Zero-point energy of HSF with the exact kinetic energy

In HSF, let ρ₁ and ρ₂ be the vectors from the central S to H and F, in units of 1.347 and 1.632 Å, and θ the angle between them. Put uᵢ = 1/|ρᵢ|, zᵢ = 1 − uᵢ and d = cos θ + 0.105. With the commonest isotopes and the centre of mass removed, in cm⁻¹,

H = −9.219∇₁² − 0.3331∇₂² − (0.5391∇₁ + 0.4449∇₂)² + V₁ + V₂ + (9.219u₁² + 0.3331u₂²)(2800d² + 190d³) + W,
V₁ = 183000z₁² − 52000z₁³ + 20000z₁⁶,
V₂ = 291000z₂² − 427000z₂³ + 20000000z₂⁶,
W = 6400z₁z₂ + 4400z₁u₁d − 26000z₂u₁d.

The potential was fitted to B3LYP/def2-TZVPP gradients near equilibrium, except for the sixth powers, which were added to keep each Vᵢ above most of its quadratic term. The rounded numbers define H. Bound the lowest of its levels E₀ ≤ E₁ ≤ … with zero angular momentum. All claims are about this model, not about experiment.

Bounds, including any figure marked "at least", are rounded outwards (lower ones down, upper ones up), and the coefficients of inequalities in the safe direction. Gaps and percentages come from the printed bounds.

Three steps lead to a solvable operator below H. The term with the sum of gradients is the central S atom's kinetic energy, which is nonnegative and is dropped. By Sturm's theorem V₁ ≥ 149000z₁² and V₂ ≥ 235000z₂². And completing squares, 6400z₁z₂ ≥ −1240z₁² − 8260z₂², 4400z₁u₁d ≥ −1950z₁² − 270·9.219u₁²d² and −26000z₂u₁d ≥ −67900z₂² − 270·9.219u₁²d²; the bend on the other bond is lowered by the same 540d², to match.

At zero angular momentum ψ depends only on the lengths ρᵢ and on c = cos θ, and on ρ₁ρ₂ψ each −∇ᵢ² acts as −∂²/∂ρᵢ² + uᵢ²L², with L² = −∂_c(1 − c²)∂_c. What is left therefore separates, since both bonds see the same angular operator L² + 2260d² + 190d³. Its lowest levels λ are at least 46.5 and 139.95, as found in Legendre polynomials with the potential among high degrees replaced by its minimum.

Each bond is then a Kratzer problem k(−∂²/∂ρ² + λu²) + Dz², with levels D(1 − g/n²) for g = D/k and n = v + ½ + √(g + λ + ¼), v = 0, 1, …. For S–H, k = 9.219 and D = 149000 − 1240 − 1950 = 145810, so g ≈ 15816.2 and the lowest has n − √g ≈ 0.685729 and an energy of at least 1577.16. For S–F, k = 0.3331 and D = 235000 − 8260 − 67900 = 158840, so g ≈ 476854 and the lowest has n − √g ≈ 0.533849 and an energy of at least 245.3. Adding the two bonds' energies at the same λ, for quanta (v₁, v₂, angular), gives E₀ ≥ 1822.46 from (0, 0, 0), E₁ ≥ 2280.45 from (0, 1, 0), E₂ ≥ 2694.89 from (0, 0, 1) and E₃ ≥ 2736.45 from (0, 2, 0) (100 ms).

That bound on E₀ is 376 under the best upper bound below, or 17% of E₀. In the best trial state below (uncertified), the central atom's kinetic energy accounts for 101 of it, the lowered stretching curves for 157 and the cross terms for 105; the other 13 is gained by relaxing the state.

Temple's inequality needs a bound on E₁ above E₀ ≈ 2198.4, and 2280.45 leaves a margin of only 82. Call the separable operator H₀. The levels of H₀ + t(H − H₀) rise with t, so a lower bound at one t holds at all larger t, and for H. If at some t a level's Ritz value is under the known bound on the next, Lehmann's method bounds that level and all lower ones from below. Starting from the separable state (0, 0, 1), with 520 functions (31 s):

t | known | Ritz value of the level beneath, at this t | new bounds
0.54 | E₂ ≥ 2694.89 | 2656.2 | E₁ ≥ 2656.2

Now take ρ₁^139.6 exp(−139ρ₁) ρ₂^741.1 exp(−740ρ₂) (1 − cos θ)^28(1 + cos θ)^23 times a polynomial in ρ₁, ρ₂ and cos θ. All integrals are rational multiples of its norm (4.1 s). The Ritz energy ε is an upper bound, and with E₁ ≥ 2656.2 and the variance σ², Temple's lower bound is ε − σ²/(2656.2 − ε), provided that the denominator is positive.

degree | functions | ε | σ² | Temple's bound | gap/E₀
0 | 1 | 2209 | 17090 | 2170 | 1.8%
2 | 10 | 2199.0 | 2257 | 2194.0 | 0.23%
4 | 35 | 2198.39 | 106.4 | 2198.14 | 0.011%
6 | 84 | 2198.360 | 8.062 | 2198.341 | 0.00086%
8 | 165 | 2198.3584 | 0.8257 | 2198.3565 | 8.6×10⁻⁵%
10 | 286 | 2198.35831 | 0.1046 | 2198.35807 | 1.1×10⁻⁵%

So 2198.35807 ≤ E₀ ≤ 2198.35831 for HSF. The harmonic frequencies of this H are 2639.6, 1026.5 and 777.4, and half their sum, 2221.75, is too high by at least 23. The best state has ⟨z₁⟩ = 0.0113, ⟨z₂⟩ = 0.00275 and ⟨d⟩ = −0.0011, uncertified.

Gaps and ratios use the printed bounds unless stated. Intermediate decimals and uncertified values are each rounded from full precision, but the half sum and the gain from relaxing use the printed ones. The final lower bound is the row of degree 10.